Casimir inequalities for a spin-(½, 2, 2) Heisenberg strip with three sites and one pentagon per cell

Each cell n ∈ ℤ has spins aₙ, bₙ and cₙ of lengths ½, 2 and 2 (ħ = 1), and

H = Σₙ [aₙ·cₙ + bₙ·aₙ₊₁ + 2 aₙ·aₙ₊₁ + cₙ·bₙ₊₁].

Bound the ground-state energy per cell, e, in exact rationals by adding angular momenta.

Bounds and percentage ranges are rounded outwards (lower ends down, upper ends up), but a fraction's decimal after ≈ is rounded to the nearest. The gap and percentages come from the printed bounds.

Averaged over n, let x = ⟨aₙ·cₙ + bₙ·aₙ₊₁⟩/2, y = ⟨aₙ·aₙ₊₁⟩ and z = ⟨cₙ·bₙ₊₁⟩, so that e = 2x + 2y + z. A block here is two groups of spins, with one coupling inside each and one between them. The pairs in a group of total length A add up to [A(A + 1) − Σs(s + 1)]/2, and groups of lengths A ≥ B have a scalar product in [−B(A + 1), AB]. A block's lowest level, averaged over its images under the lattice's symmetries, is a linear inequality on the means, and a linear program combines these.

Single bonds give x ≥ −3/2, y ≥ −3/4 and z ≥ −6, so e ≥ −3 − 3/2 − 6 = −21/2 = −10.5.

Blocks of three spins:
- a₂·(b₁ + c₂) ≥ −½×(4 + 1), so x ≥ −5/4 (the last optimum had −3/2).
- c₁·(a₁ + b₂) ≥ −2×(5/2 + 1), so x + z ≥ −7 (was −15/2).
- a₂·(a₁ + a₃) ≥ −½×(1 + 1), so y ≥ −1/2 (was −3/4).
Then e = x + (x + z) + 2y ≥ −5/4 − 7 − 1 = −37/4 = −9.25. An optimal point is x = −5/4, y = −1/2, z = −23/4.

Blocks of four spins:
- a₂·(a₁ + b₁ + a₃) ≥ −½×(3 + 1), so x + 2y ≥ −2 (was −9/4).
Then e = (x + 2y) + (x + z) ≥ −2 − 7 = −9. An optimal point is x = −1, y = −1/2, z = −6. Such blocks of five or six gain nothing in x, y and z alone.

Bring in the uncoupled p = ⟨aₙ·bₙ + cₙ·aₙ₊₁⟩/2, which must cancel in the end:
- a₂·(a₁ + b₁ + c₂ + a₃) ≥ −½×(5 + 1), so x + y ≥ −3/2.
- With a₁ + a₂ of length 0 or 1, (a₁ + a₂)·(b₁ + c₁) + 5 a₁·a₂ is at least 0 − 15/4 = −15/4 or −5 + 5/4 = −15/4, so 2x + 5y + 2p ≥ −15/4.
- With c₁ + b₂ of length 0, 1, 2, 3 or 4, −2 a₂·(c₁ + b₂) + c₁·b₂ is at least −6, −6, −5, −3 or 0, so z − 4p ≥ −6.
Then e = (4/7)(x + y) + (2/7)(2x + 5y + 2p) + (6/7)(x + z) + (1/7)(z − 4p) ≥ −6/7 − 15/14 − 6 − 6/7 = −123/14 ≈ −8.7857. An optimal point is x = −17/14, y = −2/7, z = −81/14, p = 3/56.

Bring in the uncoupled q = ⟨bₙ·cₙ₊₁⟩, r = ⟨aₙ·cₙ₊₁ + bₙ·aₙ₊₂⟩/2 and t = ⟨aₙ·aₙ₊₂⟩, which must cancel in the end:
- With a₁ + b₁ + c₂ + a₃ of length 0, 1, 2, 3, 4 or 5, 10 a₂·(a₁ + b₁ + c₂ + a₃) + a₁·b₁ + a₁·c₂ + a₁·a₃ + b₁·c₂ + b₁·a₃ + c₂·a₃ is at least −27/4, −63/4, −75/4, −83/4, −87/4 or −87/4, so 20x + 20y + 2p + q + 2r + t ≥ −87/4.
- With a₁ + b₁ and c₂ + a₃ of lengths (3/2, 3/2), (3/2, 5/2), (5/2, 3/2) or (5/2, 5/2), −5 (a₁ + b₁)·(c₂ + a₃) + 3 a₁·b₁ + 5 c₂·a₃ is at least −45/4 − 9/2 − 15/2 = −93/4, −75/4 − 9/2 + 5 = −73/4, −75/4 + 3 − 15/2 = −93/4 or −125/4 + 3 + 5 = −93/4, so 8p − 5q − 10r − 5t ≥ −93/4.
Then e = (1/10)(20x + 20y + 2p + q + 2r + t) + (91/100)z + (9/100)(z − 4p) + (1/50)(8p − 5q − 10r − 5t) ≥ −87/40 − 273/50 − 27/50 − 93/200 = −216/25 = −8.64. An optimal point is x = −1, y = −8/25, z = −6, p = 0, q = 4, r = 1/5, t = 1/4.

All two-group blocks of up to six among seven consecutive spins (ordered a₁, b₁, c₁, a₂, …), with 12 unknowns, give e ≥ −857/100 = −8.57 from 6 inequalities, a separate certificate that is not printed. The uncoupled p, q, r and t were picked with hindsight, by trying subsets of the means in this program's certificate.

From above, take products of blocks in which two groups at full length are coupled to their least total spin. The projection theorem gives the moments, and a bond between blocks has their product. Periods of 1, 2 and 3 cells were searched.
- Single spins, repeated every three cells: point a₁, b₁, b₂, c₂ up and c₁, a₂, a₃, b₃, c₃ down. Then x = (−5×1 + 1)/6 = −2/3, y = (−2×1/4 + 1/4)/3 = −1/12 and z = −4, so e ≤ −11/2 = −5.5.
- Pairs, repeated every two cells: couple a₁ with a₂ to a singlet, so that ⟨a₁·a₂⟩ = −3/4; couple c₁ with b₂ to a singlet, so that ⟨c₁·b₂⟩ = −6; likewise c₂ with b₃. Then x = 0, y = (−3/4 + 0)/2 = −3/8 and z = −6, so e ≤ −27/4 = −6.75.
- Up to five spins, repeated every three cells: couple a₁ + b₂ (spin 5/2) with c₁ + a₃ (spin 5/2) to a singlet, so that, for example, ⟨a₁·a₃⟩ = −7/20, ⟨c₁·b₂⟩ = −28/5 and ⟨a₁·c₁⟩ = −7/5; couple a₂ + b₃ (spin 5/2) with c₂ to total spin ½, pointing up, so that ⟨a₂·c₂⟩ = −7/5, ⟨c₂·b₃⟩ = −28/5, ⟨aᶻ₂⟩ = 7/30, ⟨bᶻ₃⟩ = 14/15 and ⟨cᶻ₂⟩ = −2/3; couple c₃ with b₄ to a singlet, so that ⟨c₃·b₄⟩ = −6. Then x = (−3×7/5 + 3×0)/6 = −7/10, y = 0 and z = (−2×28/5 − 6)/3 = −86/15, so e ≤ −107/15 ≈ −7.1333.

Numerically, locally translation-invariant density matrices on 7 spins certify e ≥ −8.274 (1 s for the best cluster tried), and a matrix-product state of bond dimension 32 certifies e ≤ −7.876 (3 s). The gap between the rational bounds −857/100 (from all two-group blocks) and −107/15 is 1.44, about 18% of |e| ≈ 7.876. By the numerical bounds, the rational lower bound's own error is 20 to 49% of that gap.

The matrix-product state has x = −1.057, y = −0.090, z = −5.582, p = 0.030, q = 2.040, r = 0.159 and t = −0.132 (uncertified). Its excess over −216/25, which includes its own error, is the sum of each inequality's slack times its multiplier:

inequality | slack | multiplier | product
20x + 20y + 2p + q + 2r + t ≥ −87/4 | 1.096 | 1/10 | 0.110
z ≥ −6 | 0.418 | 91/100 | 0.380
z − 4p ≥ −6 | 0.298 | 9/100 | 0.027
8p − 5q − 10r − 5t ≥ −93/4 | 12.360 | 1/50 | 0.247

These products, from the rounded means, add up to 0.764.

With coupling J on the x and z bonds, e = 2Jx + 2y + Jz. Leaving out the uncoupled pairs, the inequalities above give:

J | optimal x, y, z | e ≥
0 to 2 | −1, −1/2, −6 | −1 − 8J
2 to 8 | −5/4, −1/4, −23/4 | −1/2 − (33/4)J